Where are the electrons of Es⁵⁰⁺?

Es⁵⁰⁺ (indium-like einsteinium) has 49 electrons and a fixed nucleus, with H = Σᵢ(−½∇ᵢ² − 99/rᵢ) + W (continuum, nonrelativistic, atomic units), where W sums 1/rᵢⱼ over 1176 pairs. Let n count the electrons within R of the nucleus. Bound ⟨n⟩ in an exact ground state, of energy E, for R = 0.02, 0.068, 0.19 and 0.48 bohr.

Bounds are rounded outwards (lower ones down, upper ones up). The gap and percentages come from the printed numbers.

The Hartree–Fock determinant [Kr] 4d¹⁰ 4f³ ⁴I° gives E ≤ −28879. So for any number t, a lower bound L on H + tn gives, in the ground state, t⟨n⟩ ≥ L − E ≥ L + 28879. Smearing the 49 electrons to Gaussians of width s lowers their repulsion, and their difference from a screening charge (charges q shaped like exp(−r²/a²)) has a positive Coulomb energy. Dropping that square gives Onsager's inequality W ≥ Σᵢu(rᵢ) − D, with u(r) = maxₛ[Σq erf(r/√(a² + s²))/r − 1/(√(2π)s)] and D = ΣΣqq′/√(π(a² + a′²)). That leaves independent electrons, whose lowest levels we add up. At t = 0, (q, a) = (1.5, 0.014), (5.7, 0.04), (15.5, 0.099), (26.2, 0.25) gives D ≤ 6422.27 (the unrounded sum of self-energies near 64.1, 324, 968, 1095 and cross terms near 228, 262, 177, 934, 666, 1704). At a few radii, with one term for each Gaussian and the smeared electron's self-energy last, adding the terms as rounded:

r | best s | u(r) | screened charge 99 − ru
0.01 | 0.011 | 86 + 152 + 175 + 118 − 36 = 495 | 94.1
0.02 | 0.013 | 65 + 142 + 173 + 118 − 31 = 467 | 89.7
0.05 | 0.022 | 29.8 + 100.2 + 159.4 + 116.3 − 18.1 = 387.6 | 79.6
0.1 | 0.035 | 15.0 + 56.6 + 127.4 + 111.3 − 11.4 = 298.9 | 69.1
0.2 | 0.064 | 7.5 + 28.5 + 76.2 + 95.2 − 6.2 = 201.2 | 58.8
0.5 | 0.17 | 3.00 + 11.40 + 30.99 + 51.39 − 2.35 = 94.43 | 51.8

Lower bounds on the filled levels of −½∇² − 99/r + u are 1s² −4420.97, 2s² −856.98, 2p⁶ −835.96, 3s² −286.40, 3p⁶ −275.85, 3d¹⁰ −255.78, 4s² −129.73, 4p⁶ −124.69, 4d¹⁰ −115.32, 4f³ −103.11, so E ≥ −22827.49 − 6422.27 ≥ −29250. That gap, 371 or 1.3% of the upper bound's size, gets divided by t, so t can't be small, while a large t distorts the atom.

The term tn is a barrier of radius R for t > 0, which bounds the count from below, and a well for t < 0, which bounds it from above. The screening is refitted each time. The table has the best t tried from a round series, and, if that gives information, a smaller and a larger one.

R | t | L | count
0.02 | 1000 | −27357 | ≥ 1.5
0.02 | 2000 | −25657 | ≥ 1.6
0.02 | 5000 | −22011 | ≥ 1.3
0.02 | −700 | −30697 | ≤ 2.6
0.02 | −1500 | −32487 | ≤ 2.5
0.02 | −3000 | −36347 | ≤ 2.5
0.068 | 200 | −27334 | ≥ 7.7
0.068 | 500 | −24817 | ≥ 8.1
0.068 | 1000 | −21952 | ≥ 6.9
0.068 | −150 | −30819 | ≤ 13.0
0.068 | −300 | −32515 | ≤ 12.2
0.068 | −700 | −37774 | ≤ 12.8
0.19 | 70 | −27329 | ≥ 22.1
0.19 | 150 | −25297 | ≥ 23.8
0.19 | 300 | −22604 | ≥ 20.9
0.19 | −50 | −30700 | ≤ 36.5
0.19 | −100 | −32295 | ≤ 34.2
0.19 | −200 | −35984 | ≤ 35.6
0.48 | 30 | −27818 | ≥ 35.3
0.48 | 70 | −26070 | ≥ 40.1
0.48 | 150 | −23541 | ≥ 35.5
0.48 | −1000 | −78162 | ≤ 49.3 (no information)

For the barrier of height 500 and radius 0.068, (q, a) = (1.6, 0.015), (3.7, 0.041), (17.2, 0.11), (26.5, 0.27) gives D ≤ 5702.42 and, per electron, the lower bounds 1s² −3978.51, 2s² −638.98, 2p⁶ −553.42, 3s² −244.24, 3d¹⁰ −239.01, 3p⁶ −227.90, 4s² −117.14, 4p⁶ −111.49, 4d¹⁰ −108.76, 4f³ −107.15, so H + tn ≥ −19113.75 − 5702.42 ≥ −24817. Hence ⟨n⟩ ≥ (−24817 + 28879)/500 ≥ 8.1. Keeping the screening of t = 0 would give only 7.9.

For the well of depth 300 and radius 0.068, (q, a) = (1.5, 0.014), (6.5, 0.04), (14.9, 0.089), (26, 0.24) gives D ≤ 6938.42 and, per electron, the lower bounds 1s² −4685.18, 2p⁶ −1051.81, 2s² −1035.11, 3s² −303.84, 3p⁶ −291.50, 3d¹⁰ −287.28, 4s² −134.37, 4p⁶ −128.99, 4d¹⁰ −124.94, 4f³ −100.92, so H + tn ≥ −25575.76 − 6938.42 ≥ −32515. Hence ⟨n⟩ ≤ (−32515 + 28879)/(−300) ≤ 12.2.

Taking the best rows, and that the count lies between 0 and 49:

R | subshells with ⟨r⟩ < R | determinant's count | certified count | enclosed charge 99 − ⟨n⟩
0.02 | 1s | 2.0 | 1.6 to 2.5 | 96.5 to 97.4
0.068 | 1s 2s 2p | 10.0 | 8.1 to 12.2 | 86.8 to 90.9
0.19 | 1s 2s 2p 3s 3p 3d | 28.1 | 23.8 to 34.2 | 64.8 to 75.2
0.48 | 1s 2s 2p 3s 3p 3d 4s 4p 4d 4f | 48.1 | 40.1 to 49.0 | 50.0 to 58.9

The intervals span 45%, 41%, 37% and 19% of the determinant's counts. On average at most 8.9 electrons lie beyond 0.48 bohr.